A particle in a convex heptagon

The vertices are A(1, 0), B(3, 0), C(5, 3), D(4, 4), E(1, 4), F(0, 3) and G(0, 1). Bound the lowest eigenvalue λ of the continuum −∇² with hard walls.

Bounds are rounded outwards (lower ones down, upper ones up), and mean energies are rounded up. Gaps and errors come from the printed bounds.

Each side has a linear function d that vanishes on it, and a point's distance from it is d/|∇d|.

side | function | length | value at (2, 2) | length/distance
AB | d₁ = y | 2 | 2 | 1
BC | d₂ = 2y + 9 − 3x | √13 | 7 | 13/7
CD | d₃ = 8 − x − y | √2 | 4 | 1/2
DE | d₄ = 4 − y | 3 | 2 | 3/2
EF | d₅ = x + 3 − y | √2 | 3 | 2/3
FG | d₆ = x | 2 | 2 | 1
GA | d₇ = x + y − 1 | √2 | 3 | 2/3

The area is S = 15.5, the perimeter P = 14.848, and the last column adds up to Q = 7.1905. As d₂ + 2d₄ + 3d₆ = 17, the inradius is R ≤ 17/(√13 + 2 + 3) ≤ 1.976. With j = 2.4048255… the first zero of J₀, the classical inequalities for convex regions give:

name | inequality | bound
Hersch | λ ≥ (π/2R)² | 0.6319
Makai | λ ≥ (πP/4S)² | 0.5660
Faber–Krahn | λ ≥ πj²/S | 1.172
Pólya–Szegő | λ ≤ j²Q/2S | 1.342
Pólya | λ ≤ (πP/2S)² | 2.265

Next, |∇ψ|² = (1/10)(∂xψ + 3∂yψ)² + (1/10)(3∂xψ − ∂yψ)². The longest chords in these directions are (4/3)×(1, 3) (between D and (8/3, 0)) and (15/11)×(3, −1) (between F and (45/11, 18/11)). On a chord t×v, the squared derivative along v costs at least π²/t², so λ ≥ π²(9/160 + 121/2250) ≥ 1.085.

Barta's bound is the infimum of −∇²φ/φ for a positive φ. With φ = d₁^0.4 d₂^0.8 d₃^0.6 d₄^0.5 d₅^0.6 d₆^0.4 d₇^0.7 that ratio is

0.24/d₁² + 2.08/d₂² + 0.48/d₃² + 0.25/d₄² + 0.48/d₅² + 0.24/d₆² + 0.42/d₇² − 1.28/(d₁d₂) + 0.48/(d₁d₃) + 0.4/(d₁d₄) + 0.48/(d₁d₅) − 0.56/(d₁d₇) − 0.96/(d₂d₃) + 1.6/(d₂d₄) + 4.8/(d₂d₅) + 1.92/(d₂d₆) + 1.12/(d₂d₇) − 0.6/(d₃d₄) + 0.48/(d₃d₆) + 1.68/(d₃d₇) − 0.6/(d₄d₅) + 0.7/(d₄d₇) − 0.48/(d₅d₆) − 0.56/(d₆d₇).

Exact Bernstein coefficients on 14 triangles show it to be at least 0.87. At (1.8, 2.1), where d = (2.1, 7.8, 4.1, 1.9, 2.7, 1.8, 2.9), it is 0.8723. This bound is below Faber–Krahn's.

Crouzeix–Raviart elements prove λ₂ ≥ 2.79, so Temple's bound is mean − variance/(2.79 − mean). The trial states are d₁d₂d₃d₄d₅d₆d₇ times a polynomial. The mean energy and variance below belong to the polynomial that is best for Temple, and Rayleigh's upper bound has its own.

degree | terms | mean | variance | Temple | Rayleigh | gap/Rayleigh | time
0 | 1 | 1.454 | 0.8165 | 0.842 | 1.454 | 42% | 10 ms
1 | 3 | 1.380 | 0.648 | 0.920 | 1.332 | 31% | 10 ms
2 | 6 | 1.4201 | 0.584 | 0.993 | 1.280 | 22% | 10 ms
4 | 15 | 1.427 | 0.471 | 1.081 | 1.257 | 14% | 20 ms
6 | 28 | 1.4024 | 0.3894 | 1.121 | 1.251 | 10% | 40 ms
8 | 45 | 1.3841 | 0.3293 | 1.149 | 1.2495 | 8.0% | 60 ms

Lehmann–Goerisch with 731 quintic finite-element functions gives 1.248421 ≤ λ ≤ 1.248425. Measured from the latter, Temple's error at degree 8 is about 92 times Rayleigh's. At G, with 135.0°, ψ grows as r^1.33, but these polynomials as r².